Vibrational levels v = 0 to 5 of ¹³⁰Te¹²⁷I

The ²Π state of ¹³⁰Te¹²⁷I, not rotating and with electron spin ignored, is modelled in cm⁻¹ on the whole line by

H = −0.5147 d²/dx² + V, V = 21170y² + 600y³ + 600y⁴ − 400y⁵, y = 1 − e⁻ˣ < 1.

Here x = 1.4(r − 2.687) for a bond length r in Å, and the reduced mass 64.194 u gives the kinetic coefficient K = 0.5147. V was fitted to CCSD(T)/def2-TZVPP energies from 2.46 to 2.99 Å (rms error 0.9 cm⁻¹ about its unrounded minimum) and made to keep a single well outside that range; the rounded numbers define H.

Enclose the eigenvalues E₀ < … < E₅. Could a single Morse curve have these 6 levels? All claims are about this model, not about experiment.

Bounds, including derived ones and any figure marked "at least", are rounded outwards (lower ones down, upper ones up). Unless stated otherwise, widths and differences come from the printed numbers.

A lower bound on E₅ from a trial function needs one on E₆ first. The Morse curve M = 21100(y + 0.0005)² − 1 lies under V, since V − M ≈ 0.9947 − 21.1y + 70y² + 600y³ + 600y⁴ − 400y⁵ is never negative for y ≤ 1 (Sturm's theorem). Its levels, 208.5285(v + ½) − 0.5147(v + ½)² − 1, are lower bounds by the min–max principle: E₀ ≥ 103.1, E₁ ≥ 310.6, E₂ ≥ 517.1, E₃ ≥ 722.5, E₄ ≥ 926.9, E₅ ≥ 1130.3 and E₆ ≥ 1332.6.

As trial functions take φ_v = exp(−(202.59 − v)x − 203e⁻ˣ) L_v^(405.18 − 2v)(406e⁻ˣ), with L a Laguerre polynomial. They are the eigenfunctions of a Morse curve close to 21210(y + 0.000443)², and their mean energies ε and variances σ² are rational. Kato's inequalities, ε − σ²/(β − ε) ≤ E_v ≤ ε + σ²/(ε − α) for E_(v−1) ≤ α < ε < β ≤ E_(v+1), pass each level's best bound so far to its neighbour. Going down, the first step is 1133.94193 − 2.5321/(1332.6 − 1133.94193) for E₅. Going up from E₀ ≤ 104.2731, the first step is 312.09650 + 1.173/207.8234 for E₁.

v | ε | σ² | lower | upper
0 | 104.27307 | 0.5567 | 104.2703 | 104.2731
1 | 312.09650 | 1.173 | 312.0908 | 312.1022
2 | 518.97622 | 1.102 | 518.9708 | 518.9816
3 | 724.91111 | 0.9289 | 724.9065 | 724.9157
4 | 929.90005 | 1.221 | 929.8940 | 929.9061
5 | 1133.94193 | 2.5321 | 1133.9291 | 1133.9544

Lehmann's method uses all functions at once: if (H − λ)(H − 1332.6) is negative on a j-dimensional space, at least j levels lie between λ and 1332.6, and as at most 6 lie below that, E_(6−j) > λ. Take exp(−(197.59 + k)x − 203e⁻ˣ) for k = 0, …, N − 1, which span φ₀ to φ₅ at N = 6. With Ritz values from above, the widths, in parts per million of the fundamental (207.8 cm⁻¹), are as follows. The first row is the table above, and the others are taken before rounding. Only the first row's time includes optimizing the exponents.

functions | E₀ | E₁ | E₂ | E₃ | E₄ | E₅ | time
one each | 13 | 55 | 52 | 44 | 58 | 120 | 600 ms
N = 6 | <0.001 | <0.001 | 0.11 | 4.7 | 12 | 52 | 7 ms
N = 10 | <0.001 | <0.001 | <0.001 | <0.001 | <0.001 | 0.030 | 10 ms
N = 14 | <0.001 | <0.001 | <0.001 | <0.001 | <0.001 | <0.001 | 20 ms

For v = 2 and 3, ε is provably below E_v (by up to 0.00070), so the mean alone would have been a false upper bound. The best of these enclosures for ¹³⁰Te¹²⁷I, rounded outwards, are:

v | E_v | E_v − 2E_(v−1) + E_(v−2)
0 | [104.27050, 104.27051] | –
1 | [312.09627, 312.09628] | –
2 | [518.97692, 518.97693] | [−0.94514, −0.94510]
3 | [724.91135, 724.91136] | [−0.94624, −0.94620]
4 | [929.89845, 929.89846] | [−0.94735, −0.94731]
5 | [1133.93714, 1133.93715] | [−0.94843, −0.94839]

A Morse spectrum has equal second differences, so these levels are not one. Extrapolating it from the lowest three gives 10E₂ − 15E₁ + 6E₀ for v = 5. That lies in [1133.94800, 1133.94831], and is too high by at least 0.010 cm⁻¹.

Gaps and ratios use the printed bounds unless stated. Intermediate decimals and uncertified values are each rounded from full precision.